Lowest level of a polyomino of 15 squares with repulsive walls

· · A B ·
· C D · ·
E F G H I
J K L M ·
· N O · ·

In the union of these 15 unit squares, a particle has the energy ∫|∇ψ|² + ∮αψ², so that ∂ψ/∂n + αψ = 0 on the boundary. Here α = 3 on every wall. Bound the lowest eigenvalue λ, in the continuum. Also bound s = ∫ψ² over the walls with α = 3, for the normalized ground state.

Bounds are rounded outwards (lower ones down, upper ones up). Gaps and the bounds on s come from the printed numbers.

A constant ψ gives λ ≤ (3×22)/15 = 22/5. Along a straight run of squares, the energy per unit probability is at least the lowest level of an interval with the same length and end coefficients.

direction | runs | length | α at the ends | level ≥
along x | AB, CD, NO | 2 | 3, 3 | 1.421
along x | EFGHI | 5 | 3, 3 | 0.308
along x | JKLM | 4 | 3, 3 | 0.455
along y | ADGLO | 5 | 3, 3 | 0.308
along y | B, I | 1 | 3, 3 | 3.906
along y | CFKN | 4 | 3, 3 | 0.455
along y | EJ, HM | 2 | 3, 3 | 1.421

No square's two runs are cheaper than G's, so slicing gives λ ≥ 0.616.

From above, try a piecewise bilinear ψ with these corner values:

 ·  ·  0  1  0  ·
 ·  1  4  2  0  ·
 1  7 15  7  2  0
 4 15 20 15  4  0
 1  7 15  7  1  ·
 ·  1  4  1  ·  ·

Summed over A to O, ∫|∇ψ|² = (48 + 16 + 640 + 570 + 640 + 516 + 516 + 570 + 64 + 640 + 516 + 516 + 640 + 640 + 640)/6 = 3586/3 and ∫ψ² = (132 + 28 + 1954 + 2040 + 1954 + 7566 + 7566 + 2040 + 112 + 1954 + 7566 + 7566 + 1954 + 1954 + 1954)/36 = 11585/9. The integral of ψ² is 644/3 where α = 3. So λ ≤ 16554/11585 ≤ 1.429.

Hersch's method gives each shared edge its own number p, and adds p∫ψ² over that edge to the energy on one side and −p∫ψ² on the other, which changes nothing in total. Each square then separates into intervals with these Robin coefficients at their ends (α at walls), and λ is at least the lowest square's level. The table gives each interval's two coefficients and its ground state, with rounded constants and coordinates measured within the square, and adds up the exact levels, each rounded down.

square | x ends: ground state | y ends: ground state | level ≥
A | (3, 1.67): sin(1.79x + 0.54) | (−1.46, 3): sinh(1.40(1−y) + 0.50) | 3.189 − 1.950 = 1.239
B | (−1.67, 3): sinh(1.63(1−x) + 0.61) | (3, 3): sin(1.98y + 0.58) | −2.667 + 3.906 = 1.239
C | (3, −0.1): sin(1.12x + 0.36) | (−0.76, 3): sinh(0.151(1−y) + 0.051) | 1.262 − 0.023 = 1.239
D | (0.1, 3): sin(1.25(1−x) + 0.40) | (−0.76, 1.46): sinh(0.577(1−y) + 0.42) | 1.573 − 0.334 = 1.239
E | (3, −0.83): sinh(0.432x + 0.15) | (0.01, 3): sin(1.20(1−y) + 0.38) | −0.187 + 1.437 = 1.250
F | (0.83, −0.01): cos(0.795x − 0.81) | (0.01, 0.76): cos(0.783y − 0.013) | 0.631 + 0.613 = 1.244
G | (0.01, 0.78): cos(0.791x − 0.013) | (0.01, 0.76): cos(0.783y − 0.013) | 0.625 + 0.613 = 1.238
H | (−0.78, 1.67): sinh(0.565(1−x) + 0.35) | (0.09, 3): sin(1.25(1−y) + 0.39) | −0.320 + 1.558 = 1.238
I | (−1.67, 3): sinh(1.63(1−x) + 0.61) | (3, 3): sin(1.98y + 0.58) | −2.667 + 3.906 = 1.239
J | (3, −0.82): sinh(0.404x + 0.14) | (3, −0.01): sin(1.19y + 0.38) | −0.163 + 1.406 = 1.243
K | (0.82, −0.01): cos(0.791x − 0.80) | (0.82, −0.01): cos(0.791y − 0.80) | 0.625 + 0.625 = 1.250
L | (0.01, 0.76): cos(0.783x − 0.013) | (0.83, −0.01): cos(0.795y − 0.81) | 0.613 + 0.631 = 1.244
M | (−0.76, 3): sinh(0.151(1−x) + 0.051) | (3, −0.09): sin(1.13y + 0.36) | −0.023 + 1.278 = 1.255
N | (3, −0.01): sin(1.19x + 0.38) | (3, −0.82): sinh(0.404y + 0.14) | 1.406 − 0.163 = 1.243
O | (0.01, 3): sin(1.20(1−x) + 0.38) | (3, −0.83): sinh(0.432y + 0.15) | 1.437 − 0.187 = 1.250

Hence λ ≥ 1.238, set by G and H. Subdividing tightens this. Each row below uses the optimal p on its grid for the lower bound, and Rayleigh–Ritz with piecewise biquadratic functions for the upper one. Graded parts grow as 1:3:5:… from both ends.

parts per side | numbers p | functions | lower | upper | gap/upper | time
1 | 19 | 83 | 1.244 | 1.279 | 2.7% | 8 ms
2 equal | 98 | 285 | 1.262 | 1.275 | 1.0% | 20 ms
4 graded | 436 | 1049 | 1.2706 | 1.2741 | 0.27% | 50 ms
8 graded | 1832 | 4017 | 1.27304 | 1.27397 | 0.073% | 0.2 s
16 graded | 7504 | 15713 | 1.27372 | 1.27396 | 0.019% | 0.8 s

If α = 3 is changed to β, the old ground state shows that the new level is at most 1.27396 + (β − 3)s.

β | lower | upper | hence
1.5 | 0.98592 | 0.98608 | s ≤ 0.193
2.7 | 1.2333 | 1.2338 | s ≤ 0.136
3.3 | 1.3084 | 1.3090 | s ≥ 0.114
4.5 | 1.4124 | 1.4132 | s ≥ 0.0922

The best biquadratic trial state has s = 0.125, with 10.5% along the top of HI, 9.9% along the right of D, 8.6% along the left of EJ, 8.5% along the bottom of NO and 62.5% along the other 14.